Two coupled potential curves

(a) A particle on the line with two internal states has H = −d²/dx² + [[V₁, C], [C, V₂]] (ħ²/2m = 1), with V₁ = x² + 4x, V₂ = x² − x and C = 2x. Enclose its lowest energy E₀.
(b) As in (a), with V₂ = x² − x + 2.
(c) As in (a), with V₂ = x² − x + 4.

Bounds are rounded outwards (lower ones down, upper ones up). Gaps and percentages come from the rounded numbers as printed.

(a) Each channel obeys −d²/dx² ≥ W′ − W² with a W of its own. So with Uᵢ = Vᵢ + Wᵢ′ − Wᵢ², H ≥ E if U₁ > E and (U₁ − E)(U₂ − E) ≥ C² everywhere.

Take W₁ = W₂ = x/2 + 1, and E = −26/5. Then
  U₁ − E = 3x²/4 + 3x + 47/10 = (3/4)(x + 2)² + 17/10
  U₂ − E = 3x²/4 − 2x + 47/10
  (U₁ − E)(U₂ − E) − C² = 9x⁴/16 + 3x³/4 − 59x²/20 + 47x/10 + 2209/100 = (x + 7/3)²[(9/16)(x − 5/3)² + 7/40] + (x + 17/5)² + 3853/3600
so E₀ ≥ −26/5 = −5.2.

Take W₁ = 7x/8 + 2 and W₂ = x/4 + 1/2, and E = −24/5. Then
  U₁ − E = 15x²/64 + x/2 + 67/40 = (15/64)(x + 16/15)² + 169/120
  U₂ − E = 15x²/16 − 5x/4 + 24/5
  (U₁ − E)(U₂ − E) − C² = 225x⁴/1024 + 45x³/256 − 247x²/128 + 49x/160 + 201/25 = (x + 12/5)²[(225/1024)(x − 2)² + 21/256] + (1/16)(x + 121/20)² + 1391/6400
so E₀ ≥ −24/5 = −4.8.

Upper bound. Put exp(−a(x − bᵢ)²/2) in channel i, with overlap exp(−a(b₁ − b₂)²/4). For a = 1, b₁ = −7/3 and b₂ = −7/3, the channels' energies are 1/2 + 1/2 − 35/9 = −26/9 and 1/2 + 1/2 + 70/9 = 79/9, and their coupling is −14/3. So E₀ ≤ 53/18 − √((35/6)² + 196/9) = 53/18 − 7√41/6 < −4.52586.

So −4.80000 ≤ E₀ ≤ −4.52586, a gap of 27% of the height above the lower adiabatic curve's minimum (1.00). Numerically (uncertified) E₀ ≈ −4.526172. On the same scale the lower bounds −5.20000 and −4.80000 miss it by 67% and 27%, and the upper by 0.031%.

(b) Take W₁ = W₂ = x/2 + 5/4, and E = −49/10. Then
  U₁ − E = 3x²/4 + 11x/4 + 307/80 = (3/4)(x + 11/6)² + 79/60
  U₂ − E = 3x²/4 − 9x/4 + 467/80
  (U₁ − E)(U₂ − E) − C² = 9x⁴/16 + 3x³/8 − 469x²/160 + 1187x/160 + 143369/6400 = (9/16)(x² + x/3 − 91/20)² + (17/8)(x + 73/34)² + 653/680
so E₀ ≥ −49/10 = −4.9.

Take W₁ = 7x/8 + 33/16 and W₂ = x/4 + 5/8, and E = −73/16. Then
  U₁ − E = 15x²/64 + 25x/64 + 303/256 = (15/64)(x + 5/6)² + 49/48
  U₂ − E = 15x²/16 − 21x/16 + 411/64
  (U₁ − E)(U₂ − E) − C² = 225x⁴/1024 + 15x³/256 − 3887x²/2048 + 489x/512 + 124533/16384 = (x + 23/10)²[(225/1024)(x − 13/6)² + 18755/65536] + (125/65536)(x − 909/50)²
so E₀ ≥ −73/16 = −4.5625.

For a = 1, b₁ = −7/3 and b₂ = −7/3, the channels' energies are 1/2 + 1/2 − 35/9 = −26/9 and 1/2 + 1/2 + 88/9 = 97/9, and their coupling is −14/3. So E₀ ≤ 71/18 − √((41/6)² + 196/9) = 71/18 − √2465/6 < −4.3303.

So −4.5625 ≤ E₀ ≤ −4.3303, a gap of 23% of the height above the lower adiabatic curve's minimum (0.998). Numerically (uncertified) E₀ ≈ −4.33244. On the same scale the lower bounds −4.9000 and −4.5625 miss it by 57% and 23%, and the upper by 0.21%.

(c) Take W₁ = W₂ = 2x/3 + 4/3, and E = −14/3. Then
  U₁ − E = 5x²/9 + 20x/9 + 32/9 = (5/9)(x + 2)² + 4/3
  U₂ − E = 5x²/9 − 25x/9 + 68/9
  (U₁ − E)(U₂ − E) − C² = 25x⁴/81 − 25x³/81 − 4x² + 560x/81 + 2176/81 = (x + 13/5)²[(25/81)(x − 31/10)² + 29707/33480] + (121/11160)(x − 477/55)²
so E₀ ≥ −14/3 > −4.6667.

Take W₁ = 7x/8 + 2 and W₂ = 3x/8 + 3/4, and E = −35/8. Then
  U₁ − E = 15x²/64 + x/2 + 5/4 = (1/20)(x + 5)² + 59x²/320
  U₂ − E = 55x²/64 − 25x/16 + 131/16
  (U₁ − E)(U₂ − E) − C² = 825x⁴/4096 + 65x³/1024 − 1831x²/1024 + 137x/64 + 655/64 = (x + 12/5)²[(825/4096)(x − 74/33)² + 1055/8448] + (1/4)(x + 241/64)² + 11163/81920
so E₀ ≥ −35/8 = −4.375.

For a = 1, b₁ = −7/3 and b₂ = −7/3, the channels' energies are 1/2 + 1/2 − 35/9 = −26/9 and 1/2 + 1/2 + 106/9 = 115/9, and their coupling is −14/3. So E₀ ≤ 89/18 − √((47/6)² + 196/9) = 89/18 − √2993/6 < −4.1736.

So −4.3750 ≤ E₀ ≤ −4.1736, a gap of 20% of the height above the lower adiabatic curve's minimum (0.994). Numerically (uncertified) E₀ ≈ −4.17927. On the same scale the lower bounds −4.6667 and −4.3750 miss it by 49% and 20%, and the upper by 0.57%.